Frustrating spins 7/2 on an edge-capped square

All 5 sites have spin s = 7/2. H = Σ J Sᵢ·Sⱼ over 6 bonds:
J = 2 on 1–5, 2–5
J = 1 on 1–4, 2–3
J = x on 1–2, 3–4
As x rises from 0, bound the first point x* at which the ground state's total spin changes.

Bounds are rounded outwards (lower ones down, upper ones up), and the intercepts and slopes of the states' lines are rounded up. Percentages come from the printed bounds.

Write H = A + xB. For x ≤ 0, Lieb–Mattis applies to the sublattices {1,2} and {3,4,5}, of spins 2×7/2 = 7 and 3×7/2 = 21/2, so S = 7/2. Let E be the lowest energy with S = 7/2, and F that of the other 17 sectors. Certified diagonalization (0.1 s) gives, at x = 0:
S | multiplets | energy ≥ | slope ⟨B⟩ ≤
1/2 | 80 | −75.061 | 3.438
3/2 | 154 | −77.579 | 8.917
5/2 | 216 | −80.053 | 15.578
7/2 | 260 | −82.474 | 23.438
9/2 | 280 | −79.118 | 23.602
11/2 | 280 | −74.998 | 23.767
13/2 | 264 | −70.090 | 23.926
The 11 sectors left out have energy ≥ −64.358.

Split B into solvable pieces:
  S₁·S₂ ≥ −(7/2)×(7/2 + 1) = −15.75
  S₃·S₄ ≥ −(7/2)×(7/2 + 1) = −15.75
So B ≥ −15.75 − 15.75 = −31.5. By Weyl, F ≥ −80.053 − 31.5x while E's state at x = 0 gives E ≤ −82.473 + 23.438x, so x* ≥ 2.42/54.938 ≥ 0.0440.

E and F are concave, so they lie above their chords and below their states' lines ⟨A⟩ + x⟨B⟩. The spin holds while one of E's lines is under F's chords, and has changed once one of F's lines is under E's chords. A coarse scan first finds the spin changed at x = 0.5, so start there.
x = 0.5: E ≥ −71.519 with line −80.549 + 18.063x, and F ≥ −74.411 (S = 1/2) with line −73.43 − 1.961x.
  −82.473 + 23.438x minus F's chord is −2.42 at 0 and 3.657 at 0.5, so x* ≥ 0.5×2.42/6.077 ≥ 0.19.
  −73.43 − 1.961x minus E's chord is 9.044 at 0 and −2.8915 at 0.5, so x* ≤ 0.5×9.044/11.9355 ≤ 0.38.
x = 0.3: E ≥ −75.613 with line −82.205 + 21.977x, and F ≥ −75.647 (S = 5/2) with line −79.662 + 13.385x.
  −82.205 + 21.977x minus F's chord is −2.152 at 0 and 0.0351 at 0.3, so x* ≥ 0.3×2.152/2.1871 ≥ 0.2951.
  −79.662 + 13.385x minus E's chord is 2.812 at 0 and −0.0335 at 0.3, so x* ≤ 0.3×2.812/2.8455 ≤ 0.2965.
x = 0.296: E ≥ −75.7007 with line −82.2167 + 22.0138x, and F ≥ −75.7006 (S = 5/2) with line −79.6772 + 13.435x.
  [0, 0.296] is safe: at worst, at 0.296, −75.70061 < −75.70060.
  −82.2167 + 22.0138x minus F's chord is −0.0000152 at 0.296 and 0.03444 at 0.3, so x* ≥ 0.296 + 0.004×0.0000152/0.0344552 ≥ 0.2960.
  −79.6772 + 13.435x minus E's chord is 0.00026 at 0.296 and −0.0337 at 0.3, so x* ≤ 0.296 + 0.004×0.00026/0.03396 ≤ 0.2961.

So 0.2960 ≤ x* ≤ 0.2961. The width is 0.034% of the lower end, and Weyl's bound reached 15% of that end. To first order in x, S = 5/2 would cross at (−80.053 + 82.474)/(23.438 − 15.578) ≈ 0.308. Classical spins start to cant near 0.293. Further diagonalization finds a ground state with S = 5/2 at x = 0.297; S = 1/2 at x = 0.5, 1, 1.5 and 2; S = 3/2 at x = 3; S = 5/2 at x = 5; S = 7/2 at x = 10.